Is there a complete gap above band 1 of a hexagonal lattice with plane group p31m?

An atom in the infinite continuum has H = −∇² + V with

V = −1.5 [cos x + cos y + cos(x − y)] + [sin(2x − y) − sin(x − 2y) − sin(x + y)] + 1.5 [cos 2x + cos 2y + cos(2x − 2y)] − [cos(3x − 2y) + cos(3x − y) + cos(2x − 3y) + cos(2x + y) + cos(x − 3y) + cos(x + 2y)].

The coordinates are the phases bᵢ·r of the cell's reciprocal basis, so ∇² = ∂x² + ∂x∂y + ∂y², with energies in units of ħ²b₁²/2m. Reciprocal vectors G = (h, j) have integer entries, and |G|² = h² + hj + j². Bound Δ = min E₂(k) − max E₁(k), over the whole Brillouin zone of the primitive cell.

Bounds are rounded outwards (lower ones down, upper ones up), and squared distances are rounded up. Percentages and bounds on Δ come from the printed numbers, unless marked “before rounding” or “by slope”.

Term by term V ≥ −(1.5×3 + 1×3 + 1.5×3 + 1×6) = −18, and subdividing the cell proves V ≥ v = −6.01. Treated as separate oscillators (uncertified), the wells give Δ ≈ 0.75.

well at (in units of π) | per primitive cell | V | curvatures κ | quanta √(2κ) | lowest level
(0, 0) | 1 | −6.00 | 14.3, 14.3 | 5.35, 5.35 | −0.65
(0.33, 0.78) | 6 | −5.26 | 11.0, 18.2 | 4.69, 6.03 | 0.10

Symmetry and time reversal leave 1/12 of the zone, a triangle with corners Γ = (0, 0), M = (1/2, 0) and K = (1/3, 1/3), where |k|² ≤ 1/3. Plane waves up to a cutoff give upper bounds. On the rest H(k) ≥ d(G) = (|G| − |k|max)² − 6.01. If every d exceeds −1.4, subtracting Σ V|G⟩⟨G|V/(d + 1.4) over them (Schur) gives a lower matrix, whose levels below −1.4 are lower bounds at every k. Where a coarse search puts the edges, the two matrices give:

G² up to | waves | least d | E₁ at K | E₂ at M
3 | 13 | (√4 − 0.577)² − 6.01 ≈ −4.0 | ≤ −1.855, no lower bound | ≤ −1.019, no lower bound
4 | 19 | (√7 − 0.577)² − 6.01 ≈ −1.7 | ≤ −1.936, no lower bound | ≤ −1.260, no lower bound
13 | 55 | (√16 − 0.577)² − 6.01 ≈ 5.7 | [−2.246, −2.219] | [−1.532, −1.483]
27 | 97 | (√28 − 0.577)² − 6.01 ≈ 16.2 | [−2.2333, −2.2319] | [−1.5113, −1.5093]
49 | 187 | (√52 − 0.577)² − 6.01 ≈ 38.0 | [−2.232847, −2.232842] | [−1.510657, −1.510652]

With 187 waves, the symmetry points and corners show that Δ ≤ −1.51 + 2.233 = 0.723:

k | levels for V = 0 | E₁ | E₂
Γ | 0, 1 (×6) | [−2.241, −2.240] | [−1.480, −1.479]
M | 1/4 (×2) | [−2.234, −2.233] | [−1.511, −1.510]
K | 1/3 (×3) | [−2.233, −2.232] | [−1.502, −1.501]

In between, use that H(k) − |k|² is affine in k. Cut the domain into six cells and freeze the lowest state of each centre. Its energy is at least E₁ and convex in k, so the corners prove E₁ ≤ −2.204, as the worst cell keeps the better bound that the same test gave on a larger cell, from which it was cut:

corners | top Ritz value there | bound kept from a larger cell
Γ, (1/4, 0), (1/6, 1/6) | −2.211, −2.228, −2.220 | –
(1/6, 1/6), (1/3, 1/12), K | −2.219, −2.225, −2.201 | −2.204 on (1/6, 1/6), M, K
(1/4, 0), (1/3, 1/12), (1/6, 1/6) | −2.230, −2.227, −2.229 | –
(1/4, 0), M, (1/3, 1/12) | −2.220, −2.216, −2.232 | –
(1/3, 1/12), (5/12, 1/6), K | −2.217, −2.230, −2.216 | –
(1/3, 1/12), M, (5/12, 1/6) | −2.227, −2.226, −2.226 | –

For E₂, cut the domain afresh, and in each cell add to the lower matrix a large multiple of the projector on the centre's lowest state. That has rank one, so the least eigenvalue μ is still at most E₂. For any point c, μ − |k − c|² is concave in k, so its least value at the corners bounds the whole cell. With rounded entries this gives E₂ ≥ −1.540:

corners | μ there | c | squared distance to c | least difference
Γ, (1/4, 0), (1/6, 1/6) | −1.499, −1.501, −1.508 | (0.09, 0.09) | 0.025, 0.020, 0.018 | −1.526
(1/6, 1/6), (1/3, 1/12), K | −1.509, −1.507, −1.523 | (0.26, 0.26) | 0.027, 0.024, 0.017 | −1.540
(1/4, 0), (1/3, 1/12), (1/6, 1/6) | −1.498, −1.511, −1.498 | (0.3, 0.08) | 0.013, 0.002, 0.014 | −1.513
(1/4, 0), M, (1/3, 1/12) | −1.507, −1.523, −1.507 | (0.41, 0) | 0.026, 0.009, 0.007 | −1.533
(1/3, 1/12), (5/12, 1/6), K | −1.514, −1.510, −1.513 | (0.33, 0.21) | 0.016, 0.006, 0.016 | −1.530
(1/3, 1/12), M, (5/12, 1/6) | −1.511, −1.513, −1.510 | (0.42, 0.07) | 0.007, 0.006, 0.010 | −1.520

Conversely, E₁ ≥ −2.2328468 at K and E₂ ≤ −1.5106527 at M, so Δ ≤ 0.7221941. The slack is the distance to that, as a share of its size. Now bisect the worst cell repeatedly, each half keeping its parent's bound if that is better. Here the corner values and distances aren't rounded. For comparison, the last column uses only that √(E + 6.01) has slope at most 1 in k, with at least as many cells.

cells | max E₁ ≤ | min E₂ ≥ | Δ ≥ | slack | time | Δ ≥, by slope
1 + 1 | −2.120 | −1.632 | 0.488 | 32% | 72 ms | −2.090
6 + 6 | −2.204 | −1.537 | 0.667 | 7.6% | 0.5 s | −0.629
24 + 24 | −2.2286 | −1.5124 | 0.7162 | 0.83% | 2.3 s | 0.054
100 + 100 | −2.23243 | −1.51066 | 0.72177 | 0.059% | 9.0 s | 0.392
400 + 100 | −2.2328421 | −1.5106568 | 0.7221853 | 0.0012% | 15 s | 0.564

So 0.7221853 ≤ Δ ≤ 0.7221941, and the gap is complete. Before rounding, the cutoff's uncertainty in the two levels behind the upper bound makes up 97% of this interval. Discarding the cells whose bounds rule them out puts the maximum within 0.16 of K and the minimum within 0.073 of M, up to symmetry, so the gap is indirect. The oscillator estimate is about 1.0 times the gap.

The same proof at other depths gives:

V scaled by | max E₁ | min E₂ | Δ
0.25 | [−0.167, −0.166] | [0.199, 0.200] | [0.365, 0.367]
0.5 | [−0.789, −0.787] | [−0.222, −0.221] | [0.565, 0.568]
0.75 | [−1.482, −1.478] | [−0.824, −0.823] | [0.654, 0.659]
1 | [−2.2328468, −2.2328421] | [−1.5106568, −1.5106527] | [0.7221853, 0.7221941]